Ising model on the honeycomb lattice, with J₁, J₂, J₃, J₅ and J₇

The infinite honeycomb lattice consists of the integer points (x, y) with x − y not divisible by 3, with metric R² = x² + xy + y². Each site has a spin σ = ±1, and H = Σ J σᵢσⱼ, counting each pair once, with couplings labelled by symmetry class.

class | R² | example | pairs per site
1 | 1 | (1,0) to (0,1) | 3/2
2 | 3 | (2,0) to (0,1) | 3
3 | 4 | (−1,0) to (1,0) | 3/2
5 | 9 | (−2,0) to (1,0) | 3
7 | 13 | (4,0) to (0,1) | 3

Bound the ground-state energy per site, E₀, for (J₁, J₂, J₃, J₅, J₇) = (3, 1, 1, −1, −1), (10, 3, 1, 1, 1), (10, 4, 2, 1, −1) and (−10, 9, 8, −6, −9).

With spatial averages C = ⟨σᵢσⱼ⟩, the energy per site is E = (3/2)J₁C₁ + 3J₂C₂ + (3/2)J₃C₃ + 3J₅C₅ + 3J₇C₇. An inequality that holds in every state of a small cluster can be averaged over all the cluster's symmetry images. That makes it a linear constraint on these moments in any configuration, periodic or not. Below, a, b, c, … are the values on a cluster's sites, in order, and brackets give the classes of their pairs. Each step adds a constraint that the last optimum violates, and minimizes E again. The steps were picked from a wider search, with the final certificate known.

For (3, 1, 1, −1, −1), E = (9/2)C₁ + 3C₂ + (3/2)C₃ − 3C₅ − 3C₇. Term by term, E ≥ −15 at the moments (C₁, C₂, C₃, C₅, C₇) = (−1, −1, −1, 1, 1).
On the triangle a (1,0), b (4,0), c (0,1) [ac in class 1; ab in 5; bc in 7], ⟨(a−b+c)²⟩ = 3 + 2C₁ − 2C₅ − 2C₇ ≥ 1, as the sum is odd, so L₁ = 1 + C₁ − C₅ − C₇ ≥ 0. It was −2 at the last optimum; now linear programming gives E ≥ −9 at (−1, −1, −1, 1, −1).
On the right triangle a (−1,0), b (1,0), c (0,1) [bc in 1; ac in 2; ab in 3], (a+b+c)² ≥ 1 gives L₂ = 1 + C₁ + C₂ + C₃ ≥ 0. It was −2; now E ≥ −6 at (−1, −1, 1, 1, −1).
On (2,0), (0,1), (1,2) [all pairs in class 2], (a+b+c)² ≥ 1 gives L₃ = 1 + 3C₂ ≥ 0. It was −2; now E ≥ −5 at (−1, −1/3, 1/3, 1, −1).
On a (1,0), b (2,0), c (0,1), d (2,1), e (0,2) [ab, ac, bd, ce in 1; ad, ae, bc, de in 2; be, cd in 3], ⟨(a+b+c+d+e)²⟩ = 5 + 8C₁ + 8C₂ + 4C₃ ≥ 1, so L₄ = 1 + 2C₁ + 2C₂ + C₃ ≥ 0. It was −4/3, but (1/3, −1/3, −1, 1, 1/3) still reaches −5.
On (−1,0), (1,0), (2,0) [bc in 1; ab in 3; ac in 5], (a+b−c)² ≥ 1 gives L₅ = 1 − C₁ + C₃ − C₅ ≥ 0. It was −4/3; now E ≥ −19/4 at (1/6, −1/3, −2/3, 1/6, 1).
On (1,−1), (4,0), (0,1) [ac in 2; ab, bc in 7], (a−b+c)² ≥ 1 gives L₆ = 1 + C₂ − 2C₇ ≥ 0. It was −4/3; now E ≥ −9/2 at (0, −1/3, −1/3, 2/3, 1/3).
The certificate is E + 9/2 = (21/8)L₁ + (3/16)L₃ + (9/8)L₄ + (3/8)L₅ + (3/16)L₆, in which no term is negative. From above, a search of periodic cells suggests σ = −1 only where 7x − y ≡ 1, 2, 4, 5, 7, 8, 11, 22 mod 24 (16-site cell). Per cell 12 of 24, 32 of 48, 16 of 24, 8 of 48 and 16 of 48 pairs are antiparallel, which matches the optimum, so E₀ = −9/2.
Relative to the ordering energy (a uniformly random configuration’s energy minus this one’s), 9/2, the gap went 233%, 100%, 33%, 11%, 11%, 5.6%, 0, and dropping one constraint reopens it to 100% (L₁), 4.8% (L₃), 11% (L₄), 11% (L₅) or 5.6% (L₆). For general couplings the multipliers are (3J₁ − 6J₃ − 18J₅)/8 on L₁, (16J₂ + 8J₇ − 3J₁ − 10J₃ − 14J₅)/16 on L₃, (3J₁ + 6J₃ + 6J₅)/8 on L₄, (6J₃ − 3J₁ − 6J₅)/8 on L₅ and (6J₃ + 18J₅ − 3J₁ − 24J₇)/16 on L₆. Varying J₃ alone, the proof holds for 1/2 ≤ J₃ ≤ 13/10. Below 1/2 the structure is beaten by σ = −1 only at (1,0), (2,0), (0,1), with periods (3,0), (0,3) (6-site √3×√3 cell), with moments (−1/9, −1/3, −1/9, 1, −1/9).

For (10, 3, 1, 1, 1), E = 15C₁ + 9C₂ + (3/2)C₃ + 3C₅ + 3C₇. With L₁ to L₆, E ≥ −39/2 at (−1, 0, 1, −1, −1).
On (1,0), (2,0), (0,1) [ab, ac in 1; bc in 2], (a+b+c)² ≥ 1 gives L₇ = 1 + 2C₁ + C₂ ≥ 0. It was −1; now E ≥ −27/2 at (−1, 1, −1, −1, −1).
On the sites of L₁, (a+b+c)² ≥ 1 gives L₈ = 1 + C₁ + C₅ + C₇ ≥ 0. It was −2; now E ≥ −19/2 at (−1/3, −1/3, 1/3, −1, 1/3).
On (0,1), (3,1), (0,4) [all pairs in class 5], (a+b+c)² ≥ 1 gives L₉ = 1 + 3C₅ ≥ 0. It was −2, but (−1/3, −1/3, 1/3, −1/3, −1/3) still reaches −19/2.
On a (1,−1), b (1,0), c (2,0), d (4,0), e (0,1) [ab, bc, be in 1; ac, ae, ce in 2; cd in 3; bd in 5; ad, de in 7], ⟨(a+b+c+d+e)²⟩ = 5 + 6C₁ + 6C₂ + 2C₃ + 2C₅ + 4C₇ ≥ 1, so L₁₀ = 2 + 3C₁ + 3C₂ + C₃ + C₅ + 2C₇ ≥ 0. It was −2/3; now E ≥ −53/6 at (−5/9, 1/9, −1/9, −1/3, −1/9).
The certificate is E + 53/6 = (1/2)L₄ + 5L₇ + L₈ + (1/3)L₉ + L₁₀. Take σ = −1 only at (−1,0), (1,0), (5,0), (0,1), (3,1), (5,1), (1,2), (0,5), (1,5), with periods (3,3), (−3,6) (18-site 3×3 cell). Per cell 21 of 27, 24 of 54, 15 of 27, 36 of 54 and 30 of 54 pairs are antiparallel, which matches the optimum, so E₀ = −53/6.
Relative to the ordering energy, 53/6, the gap went 121%, 53%, 7.5%, 7.5%, 0, and dropping one constraint reopens it to 1.9% (L₄), 53% (L₇), 7.5% (L₈), 7.5% (L₉) or 7.5% (L₁₀). As C₁ = −5/9 + (1/3)L₄ + (1/3)L₇ + (2/3)L₈ − (1/9)L₉ − (1/3)L₁₀, any configuration within ε of E₀ has −5/9 − (1/3)ε ≤ C₁ ≤ −5/9 + (2/3)ε.

For (10, 4, 2, 1, −1), E = 15C₁ + 12C₂ + 3C₃ + 3C₅ − 3C₇. With L₁ to L₁₀, E ≥ −10 at (−2/3, 1/3, −1/3, −1/3, 2/3).
On the sites of L₅, (a+b+c)² ≥ 1 gives L₁₁ = 1 + C₁ + C₃ + C₅ ≥ 0. It was −1/3, but (−5/9, 1/9, −1/9, −1/3, 5/9) still reaches −10.
On a (3,−1), b (−1,0), c (1,0), d (2,0), e (0,1), f (2,1), g (0,2) [ad, cd, ce, df, eg in 1; ac, af, be, cf, cg, de, fg in 2; bc, dg, ef in 3; ae, bg in a further class 4, with R² = 7; ag, bd in 5; ab, bf in 7], ⟨(a−b+c+d+e+f+g)²⟩ = 7 + 10C₁ + 10C₂ + 2C₃ − 4C₇ ≥ 1, so L₁₂ = 3 + 5C₁ + 5C₂ + C₃ − 2C₇ ≥ 0. It was −4/9; now E ≥ −28/3 at (−5/9, 1/9, −1/9, −1/3, 1/3).
The certificate is E + 28/3 = L₄ + (5/2)L₇ + (5/6)L₉ + (1/2)L₁₁ + (3/2)L₁₂. Take σ = −1 only at (0,−1), (2,0), (−1,1), (0,1), (1,2), (1,3), with periods (3,−3), (3,3) (12-site cell). Per cell 14 of 18, 16 of 36, 10 of 18, 24 of 36 and 12 of 36 pairs are antiparallel, which matches the optimum, so E₀ = −28/3.
Relative to the ordering energy, 28/3, the gap went 7.1%, 7.1%, 0, and dropping one constraint reopens it to 2.9% (L₄), 11% (L₇), 13% (L₉), 2.9% (L₁₁) or 7.1% (L₁₂). The simpler choice of σ = −1 only where x − y ≡ 1, 4, 8, 11 mod 12 (8-site cell) has moments (−2/3, 1/3, 0, −1/3, 2/3), so the certificate's nonzero term is L₄ = 1/3, and it lies 1/3 above the lower bound.

For (−10, 9, 8, −6, −9), E = −15C₁ + 27C₂ + 12C₃ − 18C₅ − 27C₇. With L₁ to L₁₂, E ≥ −39 at (1, −1/3, 1, 1, 1/3).
On the sites of L₇, (b+c−a)² ≥ 1 gives L₁₃ = 1 − 2C₁ + C₂ ≥ 0. It was −4/3; now E ≥ −37 at (1/3, −1/3, 1/3, 1, 1/3).
On the sites of L₄, ⟨(a−b−c+d+e)²⟩ = 5 − 8C₁ + 8C₂ − 4C₃ ≥ 1, so L₁₄ = 1 − 2C₁ + 2C₂ − C₃ ≥ 0. It was −2/3; now E ≥ −71/2 at (1/6, −1/3, 0, 5/6, 1/3).
On a (1,−1), b (3,−1), c (−1,0), d (1,0), e (2,0), f (0,1), g (2,1), k (0,2), add these lines, whose means follow the arrows:
  −(ad + be + de + df + eg) → −5C₁
  ac + ae + af + bd + bg + cf + dg + ef → 8C₂
  −(ab + cd + fg) → −3C₃
  ce − 2bk → −C₅
  −cg − 3bc → −4C₇
  2ck − (ag + bf) → 0, in class 4
Over 2⁸ states the least sum is −5, so L₁₅ = 5 − 5C₁ + 8C₂ − 3C₃ − C₅ − 4C₇ ≥ 0. It was −2/3; now E ≥ −35 at (1/9, −1/3, −1/9, 7/9, 1/3).
On a (1,0), b (2,0), c (0,1), d (3,1), e (3,2), f (−1,3), g (2,3), k (−1,4), l (0,4), add:
  4(bd + cf + gl) → 12C₂
  −2(bf + bg + cd + cl + dl + fg) → −12C₅
  −3(ag + al + bk + ce + dk + ef) → −18C₇
  3(ae + ak + ek) − 3(bl + cg + df) → 0, in a further class 6, with R² = 12
Over 2⁹ states the least sum is −18, so L₁₆ = 3 + 2C₂ − 2C₅ − 3C₇ ≥ 0. It was −2/9; now E ≥ −69/2 at (1/6, −1/3, −1/6, 2/3, 1/3).
The certificate is E + 69/2 = (27/8)L₃ + (105/8)L₅ + (75/8)L₆ + (3/8)L₁₅ + (9/4)L₁₆. Take σ = −1 only where 7x − y ≡ 1, 2, 4, 5, 8, 22 mod 24 (16-site cell). Per cell 10 of 24, 32 of 48, 14 of 24, 8 of 48 and 16 of 48 pairs are antiparallel, which matches the optimum, so E₀ = −69/2.
Relative to the ordering energy, 69/2, the gap went 13%, 7.2%, 2.9%, 1.4%, 0, and dropping one constraint reopens it to 3.6% (L₃), 36% (L₅), 36% (L₆), 0.48% (L₁₅) or 1.4% (L₁₆). For general couplings the multipliers are (5J₁ + 16J₂ + 7J₃ + 4J₅ + 8J₇)/16 on L₃, (15J₃ − 9J₁)/16 on L₅, (15J₃ + 36J₅ − 3J₁ − 24J₇)/16 on L₆, (−3J₁ − 3J₃)/16 on L₁₅ and (3J₁ − 3J₃ − 12J₅)/8 on L₁₆. Varying J₂ alone, the proof holds for J₂ ≥ 45/8. Below 45/8 the structure is beaten by σ = +1 everywhere, with moments (1, 1, 1, 1, 1).

The searches whose results were kept took 1 s.